Ground-state bootstrap of a double well coupled to two harmonic modes

On the whole of ℝ³, with ħ = 1, H = ½(p_x² + p_y² + p_z²) + V and
  V = 0.5(x² − 2)² + 2(y − x²/2)² + 3(z − y)².
Bound the ground energy E₀ on both sides.

Bounds, including derived ones, are rounded outwards (lower ones down, upper ones up). Widths and growth factors come from the printed numbers, and keep two significant digits.

Expanded, V = x⁴ − 2x²y − 2x² + 5y² − 6yz + 3z² + 2. The ground state is invariant under x → −x. The partial derivatives of V are
  V_x = 4x³ − 4xy − 4x
  V_y = −2x² + 10y − 6z
  V_z = −6y + 6z
Stationarity, ⟨[H, O]⟩ = 0, gives
  O = xp_x: ⟨p_x²⟩ = 4⟨x⁴⟩ − 4⟨x²y⟩ − 4⟨x²⟩
  O = yp_y: ⟨p_y²⟩ = −2⟨x²y⟩ + 10⟨y²⟩ − 6⟨yz⟩
  O = zp_z: ⟨p_z²⟩ = −6⟨yz⟩ + 6⟨z²⟩
  O = p_y: −2⟨x²⟩ + 10⟨y⟩ − 6⟨z⟩ = 0
  O = p_z: −6⟨y⟩ + 6⟨z⟩ = 0
So E₀ = ⟨ε⟩, with ε = 3x⁴ − 5x²y − 4x² + 10y² − 12yz + 6z² + 2.

Every state has ⟨O†O⟩ ≥ 0, and the ground state also has ⟨O†[H, O]⟩ ≥ 0, as O cannot lower its energy. For O = ∂_x + W, with a polynomial W, these are ⟨P⟩ ≥ 0 and ⟨N⟩ ≥ 0, where
  P = xV_x + W² − W_x, N = ½V_xx − 2WV_x + 0.5|∇W|², and likewise in the other variables.

From below:
  O = ∂_x + 0.2x: P₁ = 4x⁴ − 4x²y − 3.96x² − 0.2
  O = ∂_y + 2.9y − 1.2z − 0.9x²: P₂ = 0.81x⁴ − 7.22x²y + 2.16x²z + 18.41y² − 12.96yz + 1.44z² − 2.9
  O = ∂_z − 1.2y + 2.1z − 0.5x²: P₃ = 0.25x⁴ + 1.2x²y − 2.1x²z + 1.44y² − 11.04yz + 10.41z² − 2.1
  ε − 0.5P₁ − 0.5P₂ − 0.5P₃ = 0.47x⁴ + 0.01x²y − 0.03x²z − 2.02x² + 0.075y² + 0.075z² + 4.6
This equals 2.36 + vᵀGv, where the positive pivots of G's Gaussian elimination show that it is a sum of squares:
  v = (z, y, x², 1), G = [0.075, 0, −0.015, 0; 0, 0.075, 0.005, 0; −0.015, 0.005, 0.47, −1.01; 0, 0, −1.01, 2.24], pivots ≈ 0.075, 0.075, 0.47, 0.054
Hence E₀ ≥ 2.36.

Give weight 1 to x and weight 2 to y, z and each momentum. Both conditions, for all O up to a total weight, and stationarity, for products of two such O, form a semidefinite program in the moments. Its least and greatest ⟨H⟩ bound E₀, and its duals are checked exactly. The width between the bounds is relative to the zero-point energy, E₀ − min V ≈ 3.98.

constraints | free moments | lower | upper | width | seconds
⟨V⟩ with position moments only | 9 | 0 | none | — | 0.01
weight 2, without ⟨O†[H, O]⟩ ≥ 0 | 6 | 2.60 | none | — | 0.02
weight 2 (8 operators) | 6 | 2.60 | 4.50 | 0.48 | 0.05
weight 3 (14 operators) | 15 | 3.86 | 4.33 | 0.12 | 0.06
weight 4 (35 operators) | 31 | 3.97971 | 4.017 | 0.0094 | 0.3
weight 5 (56 operators) | 69 | 3.9800918 | 3.98033 | 6.0×10⁻⁵ | 1
weight 6 (112 operators) | 107 | 3.98010152 | 3.98010156 | 1.0×10⁻⁸ | 12

Trial states give E₀ ≤ 4.42 (Hartree product) and E₀ ≤ 3.98010203 (34 oscillator states a variable). The bootstrap's upper bound passes the first at weight 3.

With constraints left out at weight 5, each bound's distance from the opposite end of the best interval, [3.98010152, 3.98010156], grows by the factor in brackets:

restriction | lower | upper
no O above weight 2 mixes variables | 3.905 (×7700) | 4.16 (×790)
no O above weight 2 mixes three variables | 3.980022 (×8.2) | 3.9812 (×4.8)
⟨O†[H, O]⟩ ≥ 0 only to weight 4, stationarity kept | 3.97971 (×40) | 4.017 (×160)
⟨O†O⟩ only to weight 4 | 3.97997 (×13) | 3.9826 (×11)
no O of weight 5 acts on z | 3.97995 (×16) | 3.9862 (×27)

The same constraints bound other means. The further columns are uncertified.

mean of | certified at weight 5 | a loose optimum at weight 2, without ⟨O†[H, O]⟩ ≥ 0 | Hartree product state
y | [0.57426, 0.57447] | 1.02 | 0.50
z | [0.57426, 0.57447] | 1.02 | 0.50
x² | [1.14852, 1.14893] | 2.03 | 0.99
y² | [0.62499, 0.62525] | 1.25 | 0.40
z² | [0.69366, 0.69391] | 1.33 | 0.45
x²y² | [0.99077, 0.99142] | not fixed | 0.40
yz | [0.51969, 0.51995] | 1.15 | 0.25
x²z² | [1.01941, 1.02008] | not fixed | 0.45
x⁴ | [2.2463, 2.2476] | 4.12 | 1.68

The covariance of x² and y² is in [0.2724, 0.2737], so they are correlated. The variance of z is at least 0.363, so the dipole sum rule makes its polarizability at least 4 × 0.363² ≥ 0.527. The harmonic approximation min V + ½Σω, with min V ≈ 0 and ω ≈ 0.93, 3.31, 4.49, gives 4.365, which is provably too high.